Stretching zero-point energy of fluorosilane

Consider the 4 bonds of fluorosilane (SMILES F[SiH3]), leaving out all other motion: 1 is Si–F (1.628 Å, a = 1.76 Å⁻¹); 2, 3 and 4 are Si–H (1.487 Å, a = 1.46 Å⁻¹). With Δrᵢ a bond's extension and aᵢ its Morse parameter, let xᵢ = aᵢΔrᵢ ∈ ℝ, pᵢ = −i∂/∂xᵢ and yᵢ = 1 − exp(−xᵢ). Wilson's kinetic matrix and B3LYP/def2-SVP force constants, rounded and without couplings under 0.4%, give symmetric matrices g and f. In cm⁻¹, H = p·gp + y·fy, with

p·gp = 4.62p₁² + 36.9(p₂² + p₃² + p₄²) − 0.99(p₁p₂ + p₁p₃ + p₁p₄) − 0.89(p₂p₃ + p₂p₄ + p₃p₄),
y·fy = 43900y₁² + 34500(y₂² + y₃² + y₄²) + 1300(y₁y₂ + y₁y₃ + y₁y₄) + 710(y₂y₃ + y₂y₄ + y₃y₄).

Bound its lowest eigenvalue E. All claims are about this model, not about experiment.

Bounds, including any figure marked "at least", are rounded outwards (lower ones down, upper ones up); within lower bounds, ε and d·η/2 are rounded up, and the bonds' energies down, while the full N is shrunk slightly. The percentages below come from the printed numbers.

Uncoupled, each bond would be a Morse oscillator with energy √(gᵢᵢfᵢᵢ) − gᵢᵢ/4, in all 449.1982 + 3·1119.0702 = 3806.4088. Since |2gᵢⱼpᵢpⱼ| ≤ ε(gᵢᵢpᵢ² + gⱼⱼpⱼ²) for ε = |gᵢⱼ|/√(gᵢᵢgⱼⱼ), and likewise for f, paying for the cross terms leaves the shares (0.886, 0.936, 0.936, 0.936) of the gᵢᵢ and (0.949, 0.961, 0.961, 0.961) of the fᵢᵢ. So E ≥ 411.93 + 3·1061.46 = 3596.31, and with one quantum in bond 1 the next level is at least 4414.03.

Completing a square with any vector field F(x) gives p·gp ≥ div F − F·g⁻¹F. Take F = N(y − η) for a matrix N with diagonal d, so that div F = Σdᵢ(1 − yᵢ), and put η = f⁻¹d/2. What remains is a quadratic form, and

E ≥ tr N − d·η/2 whenever f − Nᵀg⁻¹N ⪰ 0.

For N = diag(426.5, 1116.9, 1116.9, 1116.9) that matrix has the pivots 4350, 495, 372, 4.58, and E ≥ 3777.2 − 27.33. The choice N = √(gf) makes the matrix vanish. Its trace is half the sum of the harmonic frequencies 898.7, 2251.1, 2258.4, 2258.4, which before their rounding is at least 3833.3595. It has d = (449.31, 1128.02, 1128.02, 1128.02) and η = (0.00441, 0.0159, 0.0159, 0.0159), whose unrounded values give d·η/2 ≤ 27.9565. A rounded version that passes the test exactly is N = [449.31, −9.16, −9.16, −9.16; 1.06, 1128.01, −1.21, −1.21; 1.06, −1.21, 1128.01, −1.21; 1.06, −1.21, −1.21, 1128.01], which gives 3805.383.

From above, take the product of exp(−bᵢ(1 − mᵢ)xᵢ + bᵢyᵢ), with b = (97.48, 30.58, 30.58, 30.58) and means ⟨y⟩ = m = (0.00442, 0.0159, 0.0159, 0.0159). Its energy is 1889.87 (kinetic) + 1889.55 (variances) + 27.84 (m·fm). Ritz's method multiplies it by polynomials in y. Each distance below is to the best opposite bound, 3805.409621 or 3805.409627, relative to the anharmonic correction 27.9565.

method | bound | distance | time
N diagonal | ≥ 3749.87 | 199% | 20 ms
N full (16 entries) | ≥ 3805.4030 | 0.024% | 5 ms
degree 0 (1 function) | ≤ 3807.3 | 6.8% | 30 ms
degree 2 (15 functions) | ≤ 3805.432 | 0.080% | 30 ms
degree 4 (70 functions) | ≤ 3805.409710 | 0.00032% | 30 ms
degree 6 (210 functions) | ≤ 3805.409627 | 2.1×10⁻⁵% | 60 ms

Temple's inequality, with the variance 0.003063 at degree 6 and the next level's bound 4414.03, gives E ≥ 3805.409621. That beats the full N. So 3805.409621 ≤ E ≤ 3805.409627 for fluorosilane, and the uncoupled value is too high by at least 0.99.

Forcing some entries of N to zero, and maximizing its trace again, shows what the 2 kinds of pair with the largest |NᵢⱼNⱼᵢ| are worth; the loss is the fall in the lower bound. Couplings are relative to the geometric mean of the diagonal, and the correlation of the y's is the Ritz state's.

pairs | bonds | in g | in f | correlation | loss
(1,2) (1,3) (1,4) | Si–F, Si–H | −0.038 | 0.017 | −0.025 | 27
(2,3) (2,4) (3,4) | Si–H, Si–H | −0.012 | 0.010 | −0.011 | 6.7

For other masses, recalculate the full N, and the Ritz value at degree 6 with b and m adapted to the new g. A deuteron on bond 2 makes g₂₂ = 19.09 and 3492.6832 ≤ E ≤ 3492.6904.

Gaps and ratios use the printed bounds unless stated. Intermediate decimals and uncertified values are each rounded from full precision. The final lower bound is from Temple's inequality. The rounded N that is printed proves less.